Young-diagram inequalities for an SU(3) strip with five sites, two triangles and two pendant sites per cell

For each n ∈ ℤ, the sites aₙ, bₙ, cₙ, dₙ and fₙ have three states (colours), P swaps two sites, and

H = Σₙ [P(aₙ, bₙ) + P(cₙ, dₙ) + P(bₙ, cₙ) + P(bₙ, fₙ) + P(cₙ, fₙ) + P(fₙ, bₙ₊₁) + P(fₙ, cₙ₊₁)].

Bound the ground-state energy per cell, e, in exact rationals.

Bounds and percentage ranges are rounded outwards (lower ends down, upper ends up), but values after ≈ are rounded to the nearest. The gap and percentages come from the printed bounds.

Averaged over n, let x = ⟨P(aₙ, bₙ) + P(cₙ, dₙ)⟩/2, y = ⟨P(bₙ, cₙ)⟩ and z = ⟨P(bₙ, fₙ) + P(cₙ, fₙ) + P(fₙ, bₙ₊₁) + P(fₙ, cₙ₊₁)⟩/4, so that e = 2x + y + 4z. A block here is two groups of sites, with one coupling inside each and one between them. The sum P(A) of all swaps in a group equals Σ(column − row) over the boxes of its Young diagram, which has at most three rows and is written by row lengths. The swaps across are P(A; B) = P(A ∪ B) − P(A) − P(B), and α⊗β → γ gives the diagrams of A, B and A ∪ B. A block's lowest level, averaged over its images under the lattice's symmetries, is a linear inequality on the means, and a linear program combines these.

Single bonds give x ≥ −1, y ≥ −1 and z ≥ −1, so e ≥ −2 − 1 − 4 = −7. Such blocks of three gain nothing in x, y and z alone.

Blocks of four sites:
- P(b₁, d₁, f₁; c₁) is least for [21]⊗[1] → [211], at −2 − 0 = −2, so x + y + z ≥ −2 (the last optimum had −3).
- P(f₁, f₂; b₂, c₂) is least for [11]⊗[2] → [211], at −2 + 1 − 1 = −2, tied with [2]⊗[11] → [211] and [2]⊗[2] → [22], so z ≥ −1/2 (was −1).
Then e = x + (x + y + z) + 3z ≥ −1 − 2 − 3/2 = −9/2 = −4.5. An optimal point is x = −1, y = −1/2, z = −1/2.

Blocks of five sites:
- P(f₁, a₂, c₂, f₂; b₂) is least for [22]⊗[1] → [221], at −2 − 0 = −2, tied with [31]⊗[1] → [311], so x + y + 2z ≥ −2 (was −5/2).
Then e = x + (x + y + 2z) + 2z ≥ −1 − 2 − 1 = −4. An optimal point is x = −1, y = 0, z = −1/2. Such blocks of six gain nothing in x, y and z alone.

Bring in the uncoupled p = ⟨P(aₙ, fₙ) + P(dₙ, fₙ) + P(fₙ, aₙ₊₁) + P(fₙ, dₙ₊₁)⟩/4 and q = ⟨P(fₙ, fₙ₊₁)⟩, which must cancel in the end:
- 3P(f₁, b₂, f₂; a₂, c₂) + 5P(f₁, b₂, f₂) is least for [111]⊗[11] → [221], at 3(−2 + 3 + 1) + 5×(−3) = −9, tied with [111]⊗[2] → [311] and [21]⊗[2] → [221], so 3x + 3y + 16z + 6p + 5q ≥ −9.
- 3P(f₁, a₂, f₂; b₂) − P(f₁, a₂, f₂) is least for [21]⊗[1] → [211], at 3(−2 − 0) − 0 = −6, tied with [3]⊗[1] → [31], so 3x + 6z − 2p − q ≥ −6.
- P(b₁, c₁, d₁, b₂, c₂; f₁) is least for [32]⊗[1] → [321], at 0 − 2 = −2, tied with [41]⊗[1] → [411], so 4z + p ≥ −2.
Then e = (13/28)x + (25/28)(x + y + 2z) + (1/28)(3x + 3y + 16z + 6p + 5q) + (5/28)(3x + 6z − 2p − q) + (1/7)(4z + p) ≥ −13/28 − 25/14 − 9/28 − 15/14 − 2/7 = −55/14 ≈ −3.9286. An optimal point is x = −1, y = −1/14, z = −13/28, p = −1/7, q = 1/2.

All two-group blocks of up to six among seven consecutive sites (ordered a₁, b₁, c₁, d₁, f₁, a₂, …), with 14 unknowns, give e ≥ −3.9215 from 7 inequalities, a separate certificate that is not printed. The uncoupled p and q were picked with hindsight, by trying subsets of the means in this program's certificate.

From above, take products of antisymmetrized blocks. A swap is −1 inside one, and between blocks its mean is the chance of equal colours. Periods of 1 and 2 cells were searched.
- Single sites, repeated every cell: give colour 1 to a₁, c₁, colour 2 to b₁, d₁ and colour 3 to f₁. Then x = 0, y = 0 and z = 0, so e ≤ 0.
- Pairs, repeated every cell: antisymmetrize a₁b₁ in colours {1, 2} and c₁d₁ in colours {1, 2}; give colour 3 to f₁. Then x = −1, y = 1/2 and z = 0, so e ≤ −3/2 = −1.5.
- Up to three sites, repeated every two cells: antisymmetrize a₁b₁ in colours {1, 2}, c₁d₁ in colours {1, 3}, f₁a₂b₂ in a singlet and c₂d₂f₂ in a singlet. Then x = −1, y = (1/4 + 1/3)/2 = 7/24 and z = (6×1/3 − 2×1)/8 = 0, so e ≤ −41/24 ≈ −1.7083.

Numerically, weighted clusters of 9 sites certify e ≥ −3.360 (0.5 s for the best cluster tried), and a matrix-product state of bond dimension 32 certifies e ≤ −3.004 (3 s). The gap between the rational bounds −3.9215 (from all two-group blocks) and −41/24 is 2.21, about 41% of the best upper bound's depth below the infinite-temperature energy of 7/3. By the numerical bounds, the rational lower bound's own error is 25 to 42% of that gap.

The matrix-product state has x = −0.7239, y = −0.1628, z = −0.3485, p = 0.0156 and q = 0.7519 (uncertified). Its excess over −55/14, which includes its own error, is the sum of each inequality's slack times its multiplier:

inequality | slack | multiplier | product
x ≥ −1 | 0.2761 | 13/28 | 0.1282
x + y + 2z ≥ −2 | 0.4163 | 25/28 | 0.3717
3x + 3y + 16z + 6p + 5q ≥ −9 | 4.6170 | 1/28 | 0.1649
3x + 6z − 2p − q ≥ −6 | 0.9542 | 5/28 | 0.1704
4z + p ≥ −2 | 0.6216 | 1/7 | 0.0888

These products, from the rounded means, add up to 0.9240.

With coupling J on the z bonds, e = 2x + y + 4Jz. Leaving out the uncoupled pairs, the inequalities above give:

J | optimal x, y, z | e ≥
0 to 1/2 | −1, −1, 0 | −3
1/2 to 4 | −1, 0, −1/2 | −2 − 2J